Casimir bounds for Cu₆Fe₄ as a polyhedron of 14 triangles and 1 quadrilateral

Sites 1, 2, 3, 6, 7, 8 are Cu²⁺ (s = 1/2); sites 4, 5, 9, 10 are Fe³⁺ (s = 5/2). H = Σ J Sᵢ·Sⱼ over 23 bonds (model values, cm⁻¹):
J = 50 on 4–5, 4–9, 4–10, 5–10, 9–10
J = 20 on 1–4, 1–9, 2–4, 2–5, 2–9, 3–4, 3–5, 5–6, 5–7, 6–10, 7–9, 7–10, 8–9, 8–10
J = 10 on 1–2, 2–3, 6–7, 7–8
Bound E₀, the lowest of its 82,944 energies, by splitting H into solvable pieces.

Bounds are rounded outwards (lower ones down, upper ones up). Gaps, the slack and its shares come from the printed numbers.

If H is a sum of pieces, E₀ is at least the sum of their lowest eigenvalues. S(A) sums the spins on the sites A, so S(A)² = Σ s(s+1) + 2Σ Sᵢ·Sⱼ. Two such spins of sizes a and b, coupled to c (written a ⊗ b → c), have S(A)·S(B) = [c(c+1) − a(a+1) − b(b+1)]/2. Images are under the 4 symmetries generated by (1 3)(5 9)(6 8) and (1 6)(2 7)(3 8)(4 10)(5 9).

Minimizing each bond, E₀ ≥ −4×10×(1/2)×(1/2 + 1) − 14×20×(1/2)×(5/2 + 1) − 5×50×(5/2)×(5/2 + 1) = −2707.5. That would need S₄·S(1,2,3,5,9,10) = −3×1.75 − 3×8.75 = −31.5, below its minimum −25.

A star is a site with some of its neighbours. A linear program shares the couplings among stars:
  10 S₄·S(1,2,5,9,10) ≥ −10×(5/2)×(17/2 + 1) = −237.5; likewise S₄·S(2,3,5,9,10), S₁₀·S(4,5,6,7,9) and S₁₀·S(4,5,7,8,9)
  5 S₄·S(1,3,5,9,10) ≥ −5×(5/2)×(17/2 + 1) = −118.75; likewise S₁₀·S(4,5,6,8,9)
  10 S₅·S(2,3,4,6,10) ≥ −10×(5/2)×(13/2 + 1) = −187.5; likewise S₅·S(3,4,6,7,10), S₉·S(1,2,4,8,10) and S₉·S(1,4,7,8,10)
  10 S₂·S(1,3,5,9) ≥ −10×(1/2)×(6 + 1) = −35; likewise S₇·S(5,6,8,9)
  5 S₄·S(1,3,5,9) ≥ −5×(5/2)×(6 + 1) = −87.5; likewise S₁₀·S(5,6,8,9)
Pairs in several pieces get their full J: 10 + 2×5 = 20 on 1–4; 2×10 = 20 on 1–9, 2–4, 2–5; 4×10 + 2×5 = 50 on 4–5, 4–10 (and pairs equivalent by symmetry). So E₀ ≥ −4×237.5 − 2×118.75 − 4×187.5 − 2×35 − 2×87.5 = −2182.5. No weights do better: ⟨Sᵢ·Sⱼ⟩ = −0.5 on 1–2, 2–3, 6–7, 7–8; −1.25 on 1–4, 1–9, 2–4, 2–5, 2–9, 3–4, 3–5, 5–6, 5–7, 6–10, 7–9, 7–10, 8–9, 8–10; −7.5 on 4–5, 4–9, 5–10, 9–10; −6.25 on 4–10 obeys all such inequalities at this energy. But it makes S(4,5,10)² = 26.25 + 2×(−2×7.5 − 6.25) = −16.25, below its minimum 0.75.

Adding triangles and tetrahedra:
  5 S₅·S(2,4,7,10) ≥ −5×(5/2)×(6 + 1) = −87.5; likewise S₉·S(2,4,7,10)
  5 S(1,2,4,9)² ≥ 0; likewise S(2,3,4,5)², S(5,6,7,10)² and S(7,8,9,10)²
  5 S(1,4,9)² ≥ 5×(1/2)×(3/2) = 3.75; likewise S(3,4,5)², S(5,6,10)² and S(8,9,10)²
  5 S₂·S(5,9) ≥ −5×(1/2)×(5 + 1) = −15; likewise S₇·S(5,9)
  12.5 S(4,5,10)² ≥ 12.5×(1/2)×(3/2) = 9.375; likewise S(4,9,10)²
Pairs in several pieces get their full J: 2×10 = 20 on 1–4, 1–9, 2–4; 10 + 2×5 = 20 on 2–5; 25 + 2×10 + 5 = 50 on 4–5; 2×25 = 50 on 4–10 (and pairs equivalent by symmetry). Subtract the squares' s(s+1) terms, 155×8.75 + 60×0.75 = 1401.25. So E₀ ≥ −2×87.5 + 4×3.75 − 2×15 + 2×9.375 − 1401.25 = −1572.5. Bicliques such as S(2,4)·S(1,3,5,9) gain nothing.

S(A)², S(B)² and S(A)·S(B) commute, so mixed pieces are solvable too, bonded or not:
  20 S₅·S(2,3,4,6,7,10) + 5 S(2,3,4,6,7,10)² is least at 5/2 ⊗ 5 → 5/2: 20×(−15) + 5×30 = −150 [2 images]
  30 S(4,10)·S(5,9) + 15 S(4,10)² is least at 5 ⊗ 5 → 0: 30×(−30) + 15×30 = −450
  10 S₁·S₄ ≥ −10×(1/2)×(5/2 + 1) = −17.5; likewise S₃·S₄, S₆·S₁₀ and S₈·S₁₀
  −10 S₁·S₇ ≥ −10×(1/2)×(1/2) = −2.5; likewise S₂·S₆, S₂·S₈ and S₃·S₇
  −10 S₁·S₈ ≥ −10×(1/2)×(1/2) = −2.5; likewise S₃·S₆
  −10 S₁·S₁₀ ≥ −10×(1/2)×(5/2) = −12.5; likewise S₃·S₁₀, S₄·S₆ and S₄·S₈
  −20 S₂·S₇ ≥ −20×(1/2)×(1/2) = −5
  −20 S₂·S₁₀ ≥ −20×(1/2)×(5/2) = −25; likewise S₄·S₇
Pairs in several pieces get their full J: 2×10 = 20 on 1–4, 2–4; 10 − 10 = 0 on 1–7, 1–8, 1–10; 2×10 − 20 = 0 on 2–7, 2–10; 30 + 20 = 50 on 4–5; 30 + 2×10 = 50 on 4–10 (and pairs equivalent by symmetry). Subtract the squares' s(s+1) terms, 50×8.75 + 40×0.75 = 467.5. So E₀ ≥ −2×150 − 450 − 4×17.5 − 4×2.5 − 2×2.5 − 4×12.5 − 5 − 2×25 − 467.5 = −1407.5.

Any state's mean energy bounds E₀ from above. A collinear state with 2, 4, 7, 10 down frustrates 1–9, 2–4, 3–5, 4–10, 5–6, 7–10, 8–9 and gives −4×312.5 − 8×25 − 4×2.5 + 6×25 + 312.5 = −997.5. In a coupled state Sᵢ acts as gᵢS(A) (projection theorem), with g = 1 at first. Joining A to B adds the energy K times the product S(A)·S(B), where K = Σ J gᵢgⱼ over the bonds between them:
  Align S(1,2,3,10) to 4: g = 1/8 for s = 1/2 and 5/8 for s = 5/2, inner bonds 2×10×0.25 = 5.
  Align S(4,7) to 3: g = 1/6 for s = 1/2 and 5/6 for s = 5/2.
  Align S(5,9) to 5: g = 1/2.
  Align S(6,8) to 1: g = 1/2.
  S(4,7) with S(5,9), 3 ⊗ 5 → 3: product (12 − 12 − 30)/2 = −15, K = 2×50×(1/2)×(5/6) + 2×20×(1/6)×(1/2) = 45, energy −675; g scales by (12 − 15)/12 = −1/4 and 5/4.
  S(4,5,7,9) with S(6,8), 3 ⊗ 1 → 4: product (20 − 12 − 2)/2 = 3, K = 2×20×(1/2)×(5/8) + 2×10×(−1/24)×(1/2) = 145/12, energy 36.25; g scales by (12 + 3)/20 = 3/4 and 1/4.
  S(1,2,3,10) with S(4…9), 4 ⊗ 4 → 0: product (0 − 20 − 20)/2 = −20, K = 3×20×(−5/32)×(1/8) + 4×20×(1/8)×(15/32) + 50×(−5/32)×(5/8) + 2×50×(15/32)×(5/8) + 2×20×(1/8)×(5/8) + 20×(−1/32)×(5/8) = 3925/128, energy −19625/32.
So E₀ ≤ 5 − 675 + 36.25 − 19625/32 = −39905/32, with S = 0.

method | certified E₀ | relative gap to −1277.8
23 bonds | ≥ −2707.5 | 112%
+ 296 stars | ≥ −2182.5 | 71%
+ 22 triangles and tetrahedra | ≥ −1572.5 | 23%
+ 53 bicliques | ≥ −1572.5 | 23%
20 pieces as above | ≥ −1407.5 | 10%
best mixed pieces found (0.4 s) | ≥ −1302.9 | 2.0%
SDP, ⟨O†O⟩ ≥ 0 for O linear in the spins (16 moments, <0.1 s) | ≥ −1529.3 | 20%
SDP, O quadratic (238 moments, 0.2 s) | ≥ −1282.0 | 0.33%
collinear | ≤ −997.5 | 22%
coupled | ≤ −1247.0 | 2.4%
matrix-product state (42 multiplets kept, S = 0, 0.3 s) | ≤ −1277.8 | 0

Uncertified ⟨Sᵢ·Sⱼ⟩, averaged over images, in the matrix-product state (coupled state in brackets): 0.04 (0.09) on 1–2, −0.95 (−0.59) on 1–4, 0.06 (−0.12) on 1–9, 0.82 (0.39) on 2–4, −1.41 (−1.21) on 2–5, −6.25 (−6.05) on 4–5, 2.44 (1.95) on 4–10. The last split's slack, −1277.8 + 1407.5 = 129.7, divides among its pieces by how far their means in that state (from unrounded correlations) exceed their minima:
piece | mean | minimum | share with images
30 S(4,10)·S(5,9) + 15 S(4,10)² | −414.5 | −450 | 27%
10 S₁·S₄ | −9.5 | −17.5 | 25%
−10 S₁·S₁₀ | −6.1 | −12.5 | 20%
−10 S₁·S₇ | 1.2 | −2.5 | 11%
−10 S₁·S₈ | 3.5 | −2.5 | 9%
20 S₅·S(2,3,4,6,7,10) + 5 S(2,3,4,6,7,10)² | −146.7 | −150 | 5%
−20 S₂·S₁₀ | −23.8 | −25 | 2%
−20 S₂·S₇ | −4.30 | −5 | 1%